The order of the low levels of O₂¹⁴⁺ at R = 1.25 bohr

Two electrons move in the continuum around fixed nuclei: O(1) and O(2) are a distance R apart, where R = 1.25. In atomic units Ĥ = h₁ + h₂ + 1/r₁₂, with h = −∇²/2 − 8/r_O(1) − 8/r_O(2). Energies omit the nuclear repulsion, 64/1.25 = 51.2. The point group is D∞h, of whose rotations about the z axis only multiples of 45° are used to sort the states. Levels are numbered 1¹Σg⁺, 2¹Σg⁺, … in each sector. How much of their order can be proved?

Bounds are rounded outwards (lower ones down, upper ones up). Gaps come from the printed numbers.

The states of h below −8 are counted by the eigenvalues above 1 of its Birman–Schwinger kernel. Expanding that in 1300 Sturmians, with a bound on the rest, shows that eigenvalue number 18 is at most 0.968, so there are only 17: 4×σg + 3×σu + 3×πu + πg + δg. Gaussian orbitals |i⟩ approximate those, and πg + 2×σg + 2×σu + πu more allow for correlation. Bounds on their residuals prove h ≥ Σ eᵢ|i⟩⟨i| − 8(1 − P), where P projects on all 25. These are the main ones used below, with their radius about the centre of charge and their e:

orbital | √⟨r²⟩ | e
1σg | 0.655 | −38.474
1σu | 0.657 | −38.431
2σg | 0.548 | −17.483
1πu | 0.789 | −14.895
1πg | 0.88 | −13.436
3σg | 1.1 | −13.105
2σu | 1.1 | −12.841

Without repulsion a configuration has its bare energy, the sum of its e. A state with an electron outside P is only known to lie above −38.474 − 8 = −46.474, a ceiling on every bound from these orbitals. Bazley's projection restores part of the repulsion: by Cauchy–Schwarz, 1/r₁₂ is at least the operator that is (Q r₁₂ Q)⁻¹ on a set Q of configurations and 0 elsewhere, so that replacement lowers every level. Here Q holds all 625 products, and the true Ĥ in the same space gives upper bounds (8.6 s). Each gap is relative to the level's distance below the one-electron ion at −38.436.

level | leading configuration (uncertified) | its bare energy | lower | upper | gap
1¹Σg⁺ | (1σg)² 51% | −38.474 − 38.474 = −76.948 | −76.099 | −76.021 | 0.21%
1³Σu⁺ | 1σg 1σu over 99% | −38.474 − 38.431 = −76.905 | −76.099 | −76.021 | 0.21%
1¹Σu⁺ | 1σg 1σu over 99% | −38.474 − 38.431 = −76.905 | −72.609 | −71.973 | 1.9%
2¹Σg⁺ | (1σu)² 51% | −38.431 − 38.431 = −76.862 | −72.608 | −71.972 | 1.9%
1³Σg⁺ | 1σg 2σg 99% | −38.474 − 17.483 = −55.957 | −54.566 | −54.500 | 0.41%
2³Σu⁺ | 1σu 2σg 99% | −38.431 − 17.483 = −55.914 | −54.518 | −54.450 | 0.42%
3¹Σg⁺ | 1σg 2σg 98% | −38.474 − 17.483 = −55.957 | −54.443 | −54.330 | 0.71%
2¹Σu⁺ | 1σu 2σg 98% | −38.431 − 17.483 = −55.914 | −54.412 | −54.302 | 0.69%
1³Πu | 1σg 1πu 91% | −38.474 − 14.895 = −53.369 | −52.237 | −52.177 | 0.44%
1¹Πu | 1σg 1πu 89% | −38.474 − 14.895 = −53.369 | −52.201 | −52.131 | 0.51%
1³Πg | 1σu 1πu 91% | −38.431 − 14.895 = −53.326 | −52.193 | −52.133 | 0.44%
1¹Πg | 1σu 1πu 88% | −38.431 − 14.895 = −53.326 | −52.176 | −52.108 | 0.50%
2³Σg⁺ | 1σg 3σg 64% | −38.474 − 13.105 = −51.579 | −50.820 | −50.767 | 0.43%
4¹Σg⁺ | 1σg 3σg 61% | −38.474 − 13.105 = −51.579 | −50.809 | −50.755 | 0.44%
3¹Σu⁺ | 1σu 3σg 58% | −38.431 − 13.105 = −51.536 | −50.807 | −50.755 | 0.42%
3³Σu⁺ | 1σu 3σg 60% | −38.431 − 13.105 = −51.536 | −50.801 | −50.748 | 0.43%
2³Πg | 1σg 1πg 90% | −38.474 − 13.436 = −51.910 | −50.495 | −50.388 | 0.90%
2³Πu | 1σu 1πg 90% | −38.431 − 13.436 = −51.867 | −50.461 | −50.354 | 0.90%
2¹Πg | 1σg 1πg 86% | −38.474 − 13.436 = −51.910 | −50.366 | −50.190 | 1.5%
2¹Πu | 1σu 1πg 87% | −38.431 − 13.436 = −51.867 | −50.330 | −50.156 | 1.5%
4³Σu⁺ | 1σg 2σu 59% | −38.474 − 12.841 = −51.315 | −49.819 | −49.712 | 0.95%
3³Σg⁺ | 1σu 2σu 63% | −38.431 − 12.841 = −51.272 | −49.807 | −49.701 | 0.94%

The same calculation puts every other level at −49.627 or above, so exactly 7·1 + 4·2 + 7·3 + 4·6 = 60 states lie lower, counting each level's spin and spatial degeneracy. The proved order is {1¹Σg⁺, 1³Σu⁺} < {1¹Σu⁺, 2¹Σg⁺} < {1³Σg⁺, 2³Σu⁺} < {3¹Σg⁺, 2¹Σu⁺} < {1³Πu, 1¹Πu, 1³Πg, 1¹Πg} < {2³Σg⁺, 4¹Σg⁺, 3¹Σu⁺, 3³Σu⁺} < {2³Πg, 2³Πu, 2¹Πg, 2¹Πu} < {4³Σu⁺, 3³Σg⁺}, with chains of overlapping enclosures in braces. Within braces, 1³Πu lies below 1¹Πg; 2³Πg lies below 2¹Πg and 2¹Πu; 2³Πu lies below 2¹Πu. Repulsion puts 3³Σu⁺ below 2¹Πg, although 1σu 3σg starts 0.374 above 1σg 1πg.

Separate Temple–Lehmann bounds with correlated Gaussians narrow 1¹Σg⁺ to [−76.024425, −76.023948], 1³Σu⁺ to [−76.0234013, −76.0233662] and 1¹Σu⁺ to [−71.9942712, −71.9942434]. That sharpens the order to 1¹Σg⁺ < 1³Σu⁺ < {2¹Σg⁺, 1¹Σu⁺} < {1³Σg⁺, 2³Σu⁺} < {3¹Σg⁺, 2¹Σu⁺} < {1³Πu, 1¹Πu, 1³Πg, 1¹Πg} < {2³Σg⁺, 4¹Σg⁺, 3¹Σu⁺, 3³Σu⁺} < {2³Πg, 2³Πu, 2¹Πg, 2¹Πu} < {4³Σu⁺, 3³Σg⁺}. Within braces, 1³Πu lies below 1¹Πg; 2³Πg lies below 2¹Πg and 2¹Πu; 2³Πu lies below 2¹Πu.

Where one configuration makes up at least half of both a triplet and a singlet of the same symmetry, the best of these enclosures test Hund's rule. The means are those of the pure configuration in each spin:

configuration | levels | ⟨r₁₂⟩ | ⟨1/r₁₂⟩ | singlet − triplet | lower level
1σg 1σu | 1³Σu⁺, 1¹Σu⁺ | 1.26, 0.274 | 0.808, 5.00 | [4.0290950, 4.0291579] | triplet
1σg 2σg | 1³Σg⁺, 3¹Σg⁺ | 0.804, 0.789 | 1.46, 1.67 | [0.057, 0.236] | triplet
1σu 2σg | 2³Σu⁺, 2¹Σu⁺ | 0.807, 0.788 | 1.47, 1.66 | [0.038, 0.216] | triplet
1σg 1πu | 1³Πu, 1¹Πu | 0.954, 0.931 | 1.32, 1.45 | [−0.024, 0.106] | undecided
1σu 1πu | 1³Πg, 1¹Πg | 0.948, 0.939 | 1.33, 1.45 | [−0.043, 0.085] | undecided
1σg 3σg | 2³Σg⁺, 4¹Σg⁺ | 1.16, 1.15 | 1.17, 1.34 | [−0.042, 0.065] | undecided
1σu 3σg | 3³Σu⁺, 3¹Σu⁺ | 1.16, 1.15 | 1.17, 1.33 | [−0.059, 0.046] | undecided
1σg 1πg | 2³Πg, 2¹Πg | 0.990, 0.977 | 1.37, 1.54 | [0.022, 0.305] | triplet
1σu 1πg | 2³Πu, 2¹Πu | 0.998, 0.970 | 1.36, 1.54 | [0.024, 0.305] | triplet